Frustrating spins 1 on a 9-site fragment of the triangular lattice

All 9 sites have spin s = 1. H = Σ J Sᵢ·Sⱼ over 12 bonds:
J = 1 on 1–3, 2–3, 3–4, 3–5, 4–7, 5–6, 5–7, 7–8, 7–9
J = x on 1–2, 4–5, 8–9
As x rises from 0, bound the first point x* at which the ground state's total spin changes.

Bounds are rounded outwards (lower ones down, upper ones up), and the intercepts and slopes of the states' lines are rounded up. Percentages come from the printed bounds.

Write H = A + xB. For x ≤ 0, Lieb–Mattis applies to the sublattices {1,2,4,5,8,9} and {3,6,7}, of spins 6×1 = 6 and 3×1 = 3, so S = 3. Let E be the lowest energy with S = 3, and F that of the other 9 sectors. Certified diagonalization (0.6 s) gives, at x = 0:
S | multiplets | energy ≥ | slope ⟨B⟩ ≤
0 | 232 | −9.647 | 2.913
1 | 603 | −10.229 | 2.896
2 | 750 | −10.774 | 2.903
3 | 672 | −11.286 | 2.911
4 | 468 | −10.540 | 2.869
5 | 258 | −9.118 | 2.984
6 | 111 | −5.744 | 2.978
The 3 sectors left out have energy ≥ −1.648.

Split B into solvable pieces:
  S₁·S₂ ≥ −1×(1 + 1) = −2; likewise S₈·S₉
  S₄·S₅ ≥ −1×(1 + 1) = −2
So B ≥ −2×2 − 2 = −6. By Weyl, F ≥ −10.774 − 6x while E's state at x = 0 gives E ≤ −11.285 + 2.911x, so x* ≥ 0.511/8.911 ≥ 0.0573.

E and F are concave, so they lie above their chords and below their states' lines ⟨A⟩ + x⟨B⟩. The spin holds while one of E's lines is under F's chords, and has changed once one of F's lines is under E's chords. A coarse scan first finds the spin changed at x = 1, so start there.
x = 1: E ≥ −8.875 with line −9.289 + 0.416x, and F ≥ −10.487 (S = 1) with line −8.955 − 1.53x.
  −11.285 + 2.911x minus F's chord is −0.511 at 0 and 2.113 at 1, so x* ≥ 1×0.511/2.624 ≥ 0.19.
  −8.955 − 1.53x minus E's chord is 2.331 at 0 and −1.61 at 1, so x* ≤ 1×2.331/3.941 ≤ 0.60.
x = 0.5: E ≥ −9.853 with line −11.253 + 2.803x, and F ≥ −9.84 (S = 1) with line −9.259 − 1.16x.
  [0, 0.5] is safe: at worst, at 0.5, −9.851 < −9.840.
  −11.253 + 2.803x minus F's chord is −0.0115 at 0.5 and 2.037 at 1, so x* ≥ 0.5 + 0.5×0.0115/2.0485 ≥ 0.5028.
  −9.259 − 1.16x minus E's chord is 0.014 at 0.5 and −1.544 at 1, so x* ≤ 0.5 + 0.5×0.014/1.558 ≤ 0.5045.
x = 0.505: E ≥ −9.8384 with line −11.2528 + 2.8011x, and F ≥ −9.8453 (S = 1) with line −9.2585 − 1.1616x.
  −11.2528 + 2.8011x minus F's chord is −0.01225 at 0.5 and 0.0070555 at 0.505, so x* ≥ 0.5 + 0.005×0.01225/0.0193055 ≥ 0.5031.
  −9.2585 − 1.1616x minus E's chord is 0.0137 at 0.5 and −0.006708 at 0.505, so x* ≤ 0.5 + 0.005×0.0137/0.020408 ≤ 0.5034.

So 0.5031 ≤ x* ≤ 0.5034. The width is 0.060% of the lower end, and Weyl's bound reached 11% of that end. Classical spins start to cant near 0.500. Further diagonalization finds a ground state with S = 1 at x = 0.505, 1 and 1.5; S = 2 at x = 2, 3 and 5; S = 1 at x = 10.